The mixture A₂₀B₆ in a two-dimensional trap, with Gaussian forces

20 bosons A of mass 4 and six bosons B of mass 1 move in ℝ², each with p²/2m + ½mx² (ħ = ω = 1). A pair at distance r has V = 0.1 exp(−r²/4) for AA, V = −0.1 exp(−r²/4) for AB and V = 0.1 exp(−r²/4) for BB. E is the ground-state energy.

Bounds, including those on the pairs' levels, are rounded outwards (lower ones down, upper ones up). The gap and percentages come from the printed numbers.

The total mass is 80 + 6 = 86. Post's identity makes H − 1 a sum of pair terms ½wp² + ½kr² + V, with k = mm′/86 and w = (m + m′)²/(86mm′). Bazley's projection certifies their levels.
pair | number | k | w | √(wk) | first order | level ≥
AA | 190 | 8/43 | 2/43 | 0.09302 | 0.0930 + 0.0889 | 0.1813
AB | 120 | 2/43 | 25/344 | 0.05814 | 0.0581 − 0.0762 | −0.0206
BB | 15 | 1/86 | 2/43 | 0.02326 | 0.0233 + 0.0667 | 0.0738
So E ≥ 1 + 190 × 0.1813 − 120 × 0.0206 + 15 × 0.0738 = 34.0820.

The internal kinetic energy of A₂₀ and B₆ can be reshared, since any normalized mix of pᵢ − P/N, pⱼ − P′/N′ and two species' relative momentum is conjugate to r, with P and P′ their total momenta. A share s from N bosons of total mass M gives like pairs w = 4s/M, and n unlike pairs √w = Σ√(s(N − 1)²/Mn) + √((M + M′)²/86MM′n). A gives 0.863 (was 40/43) to AA and 0.137 (was 3/43) to AB; B gives 0.979 (was 40/43) to AB and 0.021 (was 3/43) to BB (0.33 s to optimize).
pair | w, rounded down | √(wk) | first order | level ≥
AA | 0.863 × 1/20 ≥ 0.043150 | 0.08960 | 0.0896 + 0.0893 | 0.1782
AB | [√(0.137 × 361/9600) + √(0.979 × 5/144) + √(43/28800)]² ≥ 0.086899 | 0.06358 | 0.0636 − 0.0745 | −0.0135
BB | 0.021 × 2/3 ≥ 0.014000 | 0.01276 | 0.0128 + 0.0785 | 0.0671
Now E ≥ 1 + 190 × 0.1782 − 120 × 0.0135 + 15 × 0.0671 = 34.2445.

From above take exp(−½Σar²), with a = 0.17 for AA, 0.06 for AB and 0.0019 for BB. A pair has ⟨r²⟩ = R and ⟨exp(−r²/4)⟩ = (1 + R/4)^(−1), where R is its resistance in a network of conductances a. Modes within A have stiffness 20 × 0.17 + 6 × 0.06 = 3.76 and within B have stiffness 20 × 0.06 + 6 × 0.0019 = 1.2114. Energies are rounded up.
pair | R | (1/2)a(1/m + 1/m′) | (1/2)kR | ⟨V⟩ | all such pairs
AA | 2/3.76 ≈ 0.531915 | 0.042500 | 0.049481 | 0.088263 | 34.246360
AB | (19/20)/3.76 + (5/6)/1.2114 + 1/7.200 ≈ 1.07946 | 0.037500 | 0.025104 | −0.078748 | −1.937280
BB | 2/1.2114 ≈ 1.65098 | 0.001900 | 0.009599 | 0.070785 | 1.234260
With the centre of mass, E ≤ 34.5434.

So 34.2445 ≤ E ≤ 34.5434. The gap 0.2989 is 1.1% of the trial state's Σ|⟨V⟩| = 27.3, and resharing closed 35% of Post's. Gaussians of the unrounded widths overshoot the reshared levels by totals of 0.0199 for AA, 0.0129 for AB and 0.2629 for BB, leaving 0.0032 for the trial state's extra kinetic energy and rounding. Repulsion wins, as E is above the free 26.

Changing only AB gives:
V for AB | A's share to AB | Post | reshared | upper
0.1 exp(−r²/4) | 0.043 | 52.238 | 52.272 | 52.446
−0.05 exp(−r²/4) | 0.111 | 38.870 | 38.948 | 39.219
−0.2 exp(−r²/4) | 0.186 | 24.218 | 24.599 | 24.947